Two strictly correlated electrons in a triple dot

In continuous three-dimensional space, the density ρ is a sum of normalized Gaussians ∝ exp(−a|r − R|²) with centres R on the z axis: weight 0.7 with a = 1 at z = 0, weight 0.6 with a = 0.5 at z = 3 and weight 0.7 with a = 0.5 at z = 6. At distance d the two electrons repel with 1/d. V is the least mean repulsion of any plan, a joint distribution of their positions with density ρ.

Bounds on V are rounded outwards (lower ones down, upper ones up). Percentages come from the printed numbers.

Let s be the distance from the z axis. Each electron has ⟨z⟩ = 3, a variance of 7.13 in z, and ⟨s²⟩ = 1.65. The mean d² is at most 4(7.13 + 1.65), which would need a fixed centre of mass. As 1/d is falling and convex in d², V ≥ 0.1687, which misses by 9.1% of V (in percentages, the best upper bound below stands for V). Independent electrons would repel by 0.395 (uncertified).

Putting them on opposite sides of the axis keeps ρ and maximizes d² = (z − z′)² + (s + s′)², which leaves a transport problem in the half-plane of (z, s). On a mesh, a plan that pairs cells gives an upper bound. A bilinear Kantorovich potential with u(r) + u(r′) ≤ 1/d everywhere gives V ≥ ∫ρu. Both allow for the curvature of 1/d, at most 2/d³, inside the cells, and for the density beyond the mesh.
cells | V ≥ | V ≤ | gap/V | time
18×6 | 0.1682 | 0.1878 | 11% | 0.3 s
30×10 | 0.1822 | 0.1863 | 2.2% | 0.6 s
48×16 | 0.18459 | 0.18573 | 0.61% | 3 s
72×24 | 0.18512 | 0.18558 | 0.25% | 31 s
108×36 | 0.185313 | 0.185509 | 0.11% | 320 s

Moving the dots, with their shapes fixed (72×24 cells):
centres | V ≥ | V ≤
0, 0.75, 1.5 | 0.3230 | 0.3243
0, 1.5, 3 | 0.2696 | 0.2705
0, 4.5, 9 | 0.1387 | 0.1390

The rest is uncertified, from the finest mesh. For an electron at a given z, the table has the density per unit length, the mean number to its left, its partner's mean position and distance, u on and off the axis, and half the Hartree potential on the axis, which an independent partner would give. Only the potentials' slopes are comparable.
z | per length | number to the left | partner's z | distance | u, s = 0 | u, s = 1 | ½v_H
−1 | 0.15 | 0.06 | 3.6 | 4.9 | 0.059 | 0.051 | 0.42
0 | 0.40 | 0.35 | 5.2 | 5.6 | 0.092 | 0.086 | 0.55
1 | 0.18 | 0.66 | 6.1 | 5.8 | 0.119 | 0.112 | 0.51
2 | 0.15 | 0.79 | 6.1 | 5.3 | 0.148 | 0.140 | 0.47
3 | 0.24 | 1.00 | 3.6 | 5.1 | 0.179 | 0.167 | 0.47
4 | 0.18 | 1.22 | −0.1 | 5.0 | 0.141 | 0.133 | 0.46
5 | 0.20 | 1.40 | 0.2 | 5.5 | 0.105 | 0.100 | 0.45
6 | 0.28 | 1.65 | 0.7 | 5.8 | 0.075 | 0.071 | 0.44
7 | 0.17 | 1.89 | 1.8 | 5.7 | 0.048 | 0.044 | 0.36

The plan has a correlation coefficient of −0.64 along the axis and −0.90 across it. Its mean d² is 29.7, against the limit of 35.1, and d has mean 5.43 and spread 0.46. With 0.73 electrons below z = 1.5, both lie on one side of it with probability 0.27; the least possible is 0.27, and independence gives 0.54.